One electron on the bare nuclei of C₂H₄O₃ (SMILES O=C(O)CO)

The 9 nuclei of C₂H₄O₃ are fixed by this idealized Z-matrix, in bohr and degrees:
O1
C2 O1 2.3
O3 C2 2.55 O1 121
C4 C2 2.85 O1 127 O3 −175
O5 C4 2.7 C2 113 O1 −160
H6 O3 1.85 C2 104 O1 0
H7 C4 2.05 C2 109 O1 80
H8 C4 2.05 C2 109 O1 −40
H9 O5 1.85 C4 106 C2 −35
One nonrelativistic electron in ℝ³ has H = −½Δ − Σ Zᵢ/rᵢ in atomic units. We enclose the deepest levels of this ion, C₂H₄O₃³⁹⁺.

Bounds are rounded outwards (lower ones down, upper ones up). Percentages come from the printed numbers.

Near a nucleus Z, the other 8 attract by Φ + U₁ + U₂ + …, where the multipole Uₗ has the angular mean square (Mₗrˡ)²/(2l+1), so M₁ is the field. Its 1s level should be near e = −Z²/2 − Φ. Distances are shown rounded, but all sums use them unrounded.
O1: Φ = 6/2.3 + 8/4.22 + 6/4.62 + 8/6.79 + 1/4.19 + 1/5.47 + 1/5.07 + 1/6.89 ≈ 7.745, so e ≈ −39.745. The fields, 1.1 from C2, 0.45 from O3, 0.28 from C4, 0.17 from O5 and 4 more, combine to M₁ = 2.03; M₂ = 0.626 and M₃ = 0.229.
C2: Φ = 8/2.3 + 8/2.55 + 6/2.85 + 8/4.63 + 1/3.49 + 2×1/4.02 + 1/4.59 ≈ 11.451, so e ≈ −29.451. The fields, 1.5 from O1, 1.2 from O3, 0.74 from C4, 0.37 from O5 and 4 more, combine to M₁ = 0.303; M₂ = 0.835 and M₃ = 0.450.
O3: Φ = 8/4.22 + 6/2.55 + 6/4.48 + 8/4.96 + 1/1.85 + 1/5.49 + 1/6.07 + 1/3.96 ≈ 8.340, so e ≈ −40.340. The fields, 0.92 from C2, 0.45 from O1, 0.32 from O5, 0.30 from C4 and 4 more, combine to M₁ = 1.67; M₂ = 0.453 and M₃ = 0.185.
C4: Φ = 8/4.62 + 6/2.85 + 8/4.48 + 8/2.7 + 1/6.01 + 2×1/2.05 + 1/3.67 ≈ 10.003, so e ≈ −28.003. The fields, 1.1 from O5, 0.74 from C2, 0.40 from O3, 0.38 from O1 and 4 more, combine to M₁ = 1.26; M₂ = 0.351 and M₃ = 0.283.
O5: Φ = 8/6.79 + 6/4.63 + 8/4.96 + 6/2.7 + 1/6.78 + 2×1/3.86 + 1/1.85 ≈ 7.514, so e ≈ −39.514. The fields, 0.82 from C4, 0.32 from O3, 0.29 from H9, 0.28 from C2 and 4 more, combine to M₁ = 1.59; M₂ = 0.350 and M₃ = 0.163.

Cutting space into disjoint balls and their exterior, with Neumann conditions, lowers every level. For a nucleus alone in a ball of radius d, the slopes of hydrogen's regular s and p solutions at Zd give floors, in units of Z²: O (d = 1) has its first two levels above −0.501×64 and −0.159×64; C (d = 0.8) has its first two levels above −0.509×36 and −0.193×36; H (d = 0.5) has no level under −3.056. In C2's ball the others attract by at most Σ Z/(distance − 0.8) ≈ 8/1.5 + 8/1.75 + 6/2.05 + 8/3.83 + 1/2.69 + 2×1/3.22 + 1/3.79, which rounds up to 16.2. The exterior's potential is harmonic, so it is lowest on some ball's surface. For each ball, here are that attraction, the floors under its first two levels, and the floor under the potential on its surface.
ball | others | first | second | surface
O1 | 11.1 | −43.2 | −21.3 | −19.1
C2 | 16.2 | −34.6 | −23.2 | −23.7
O3 | 12.1 | −44.2 | −22.3 | −20.1
C4 | 13.6 | −32.0 | −20.6 | −21.1
O5 | 10.7 | −42.8 | −20.9 | −18.7
H9 (the worst H) | 13.5 | −16.6 | – | −15.5
So at most 5 levels lie under ρ = −23.7, set by C2's surface, and the ground energy is at least −44.2, against −800 for the united atom.

With that count, Temple's lower bound lies about σ²/(−23.7 − e) under the energy of a trial function with variance σ². A plain 1s has σ² ≈ M₁²/Z² + 9M₂²/2Z⁴ + 45M₃²/Z⁶. The factor 1 + Σ Uₗ(1/(lZ²) + r/((l+1)Z)), over l ≤ L, cancels those multipoles and gains about 9M₁²/4Z⁴ + 15M₂²/2Z⁶ + 525M₃²/8Z⁸.
O1: σ² ≈ 2.03²/64 + 0.626²/910 + 0.229²/5825 ≈ 0.065, and with every remainder bounded it is at most 0.066, costing 0.066/16.0 = 0.0041. Polarizing gains 0.0023 + 1.1×10⁻⁵ + 2.1×10⁻⁷, and leaves σ² ≤ 0.00066, 5.6×10⁻⁵, 4.3×10⁻⁵ for L = 1, 2, 3.
C2: σ² ≈ 0.303²/36 + 0.835²/288 + 0.450²/1037 ≈ 0.0052, and with every remainder bounded it is at most 0.0054, costing 0.0054/5.75 = 0.00094. Polarizing gains 0.00016 + 0.00011 + 7.9×10⁻⁶, and leaves σ² ≤ 0.0028, 0.00027, 3.1×10⁻⁵ for L = 1, 2, 3.
O3: σ² ≈ 1.67²/64 + 0.453²/910 + 0.185²/5825 ≈ 0.044, and with every remainder bounded it is at most 0.044, costing 0.044/16.6 = 0.0027. Polarizing gains 0.0015 + 5.9×10⁻⁶ + 1.3×10⁻⁷, and leaves σ² ≤ 0.00033, 2.8×10⁻⁵, 2.0×10⁻⁵ for L = 1, 2, 3.
C4: σ² ≈ 1.26²/36 + 0.351²/288 + 0.283²/1037 ≈ 0.045, and with every remainder bounded it is at most 0.046, costing 0.046/4.30 = 0.011. Polarizing gains 0.0028 + 2.0×10⁻⁵ + 3.1×10⁻⁶, and leaves σ² ≤ 0.00064, 0.00019, 8.2×10⁻⁵ for L = 1, 2, 3.
O5: σ² ≈ 1.59²/64 + 0.350²/910 + 0.163²/5825 ≈ 0.040, and with every remainder bounded it is at most 0.040, costing 0.040/15.8 = 0.0025. Polarizing gains 0.0014 + 3.5×10⁻⁶ + 1.0×10⁻⁷, and leaves σ² ≤ 0.00020, 2.2×10⁻⁵, 1.6×10⁻⁵ for L = 1, 2, 3.

Lehmann's method treats the 5 functions together: if (H−λ)(H−ρ) is negative on the span of m of them, m levels lie between λ and ρ. Terms between sites are bounded by Cauchy–Schwarz. This and Ritz's upper bounds take 0.6 s of interval arithmetic. The table has each level's enclosure without polarization, its widths before rounding as L grows, and the best enclosure.
level | near | L=0 | widths at L=1, 2, 3 | best | width/Φ
1 | O3 | [−40.3424, −40.3396] | 2×10⁻⁵, 1×10⁻⁶, 1×10⁻⁶ | [−40.341228, −40.341226] | 2×10⁻⁵%
2 | O1 | [−39.7494, −39.7453] | 4×10⁻⁵, 3×10⁻⁶, 2×10⁻⁶ | [−39.747621, −39.747617] | 5×10⁻⁵%
3 | O5 | [−39.5169, −39.5142] | 1×10⁻⁵, 1×10⁻⁶, 9×10⁻⁷ | [−39.5156882, −39.5156873] | 1×10⁻⁵%
4 | C2 | [−29.45196, −29.45101] | 0.0005, 5×10⁻⁵, 7×10⁻⁶ | [−29.451305, −29.451297] | 7×10⁻⁵%
5 | C4 | [−28.014, −28.003] | 0.0001, 4×10⁻⁵, 2×10⁻⁵ | [−28.00620, −28.00617] | 0.0003%

The O levels spread over at least 0.825, from O3 up to O5. The C levels spread over at least 1.44, from C2 up to C4. To more digits C4's e is in [−28.0033838, −28.0033837], so level 5 lies between 0.00278 and 0.00282 below it. The balls' −44.2 was 9.6% too low.